Ground-state energy of soft matter in 5 dimensions with the double-Gaussian potential exp(−r²) − 0.5 exp(−2r²)

Identical classical particles lie in 5 dimensions at mean density 1, with the pair energy v(r) = exp(−r²) − 0.5 exp(−2r²). They may coincide. Bound e₀, the infimum of the energy per particle e over all periodic configurations, with any cell and any number of particles in it.

Bounds are rounded outwards (lower ones down, upper ones up). Unless stated otherwise, gaps come from the printed bounds.

Poisson summation gives, for any smooth and rapidly falling radial h,
e = [ĥ(0) − h(0)]/2 + ½ Σ n (v − h)(r) + ½ Σ m ĥ(k),
where n is the mean number of partners at distance r, m ≥ 0 is the Bragg intensity at |k| > 0 (1 for each reciprocal vector of a lattice), and transforms use exp(−2πik·x). The first term is Cohn and Kumar's bound if h ≤ v and ĥ ≥ 0. Numerically v̂(0) = 15.947, and v̂ dips to −0.034 at k = 0.80, so h = v isn't allowed. The D₅* crystal has its first Bragg shell at 1.231, and putting that at the dip would take (1.231/0.80)⁵ = 8.6 particles per site.

The best trial crystal from a wider scan, and four of its rivals, with each pair on a site costing v(0) = 0.5. Both v and e use the unrounded r, and e covers all shells, with the tail bounded.
crystal | per site | first three r (n) on other sites | v(r) | e, at most
D₅* | 11 | 1.856 (110), 2.075 (352), 2.624 (440) | 0.0314, 0.0134, 0.00102 | 6.8438
D₅* | 12 | 1.888 (120), 2.111 (384), 2.67 (480) | 0.0279, 0.0115, 0.000800 | 6.851
D₅* | 10 | 1.821 (100), 2.035 (320), 2.575 (400) | 0.0357, 0.0157, 0.00132 | 6.856
D₅ | 11 | 1.989 (440), 2.813 (990), 3.445 (2640) | 0.0190, 0.000367, 7.03×10⁻⁶ | 6.865
D₅ | 12 | 2.024 (480), 2.862 (1080), 3.505 (2880) | 0.0165, 0.000277, 4.62×10⁻⁶ | 6.870

A certificate of degree 3. With x = 0.4πr² and y = πk²/0.4, the transform takes x, x², x³ times e⁻ˣ to 2.5 − y, 8.75 − 7y + y², 39.375 − 47.25y + 13.5y² − y³ times 0.4^(−5/2) e⁻ʸ. So
h = (0.4996 + 0.1338x + 0.07908x² − 0.003514x³) e⁻ˣ has
ĥ = 0.4^(−5/2) (1.38768625 − 0.5213235y + 0.031641y² + 0.003514y³) e⁻ʸ.
Interval arithmetic proves h ≤ v and ĥ ≥ 0. It's nearly tight at r = 0 (v = 0.5000, h = 0.4996), r = 2.2 (v = 0.007876, h = 0.007873) and k = 0.77 (ĥ = 9.5×10⁻⁵). With ĥ(0) = 13.713 it gives e₀ ≥ 6.60.

Higher degrees, verified in the same way, with the best of five widths. Gaps are relative to the correlation energy, 1.130, by which the upper bound undercuts the 7.974 of uncorrelated particles. The shells (uncertified) are the first with a weight over 0.001 in the relaxed optimum, the cheapest n, m ≥ 0 that obey Poisson's formula to that degree. No configuration need have them.
degree | x/πr² | r (n) | k (m) | lower bound | gap | seconds (for that width)
3 | 0.4 | 0 (12.5), 2.198 (880) | 0.773 (62.6) | 6.613 | 20% | 0.04
7 | 0.4 | 0 (11.1), 2.084 (607), 3.259 (3553) | 0.77 (50.3), 1.2 (280) | 6.728 | 10% | 0.06
15 | 0.4 | 0 (10.8), 2.068 (576), 3.146 (2409) | 0.769 (48.7), 1.171 (203) | 6.7439 | 8.8% | 0.04
27 | 0.6 | 0 (10.8), 2.067 (574), 3.139 (2340) | 0.769 (48.6), 1.168 (198) | 6.7447 | 8.8% | 0.08
Degree 41 gave no better verified bound. So 6.7447 ≤ e₀ ≤ 6.8438.

The gap, from unrounded values, shell by shell in the best trial state:
shell | n or m | share of gap
r = 0 | 10 | under 0.1%
r = 1.856 | 110 | 45.5%
r = 2.075 | 352 | 0.1%
k = 0.762 | 40 | 1.3%
k = 1.078 | 90 | 14.2%
k = 1.32 | 240 | 2.8%
Farther shells supply 36.1%.

The last h also proves e₀ ≥ 6.9947ρ − 0.25 at every density ρ. If no two particles are closer than r₀, h ≤ v is only needed beyond it, and degree 41 gives e ≥ 6.7658 for r₀ = 0.1, e ≥ 6.8263 for r₀ = 0.2 and e ≥ 6.9296 for r₀ = 0.3. So no configuration that keeps all particles 0.3 apart can reach e₀.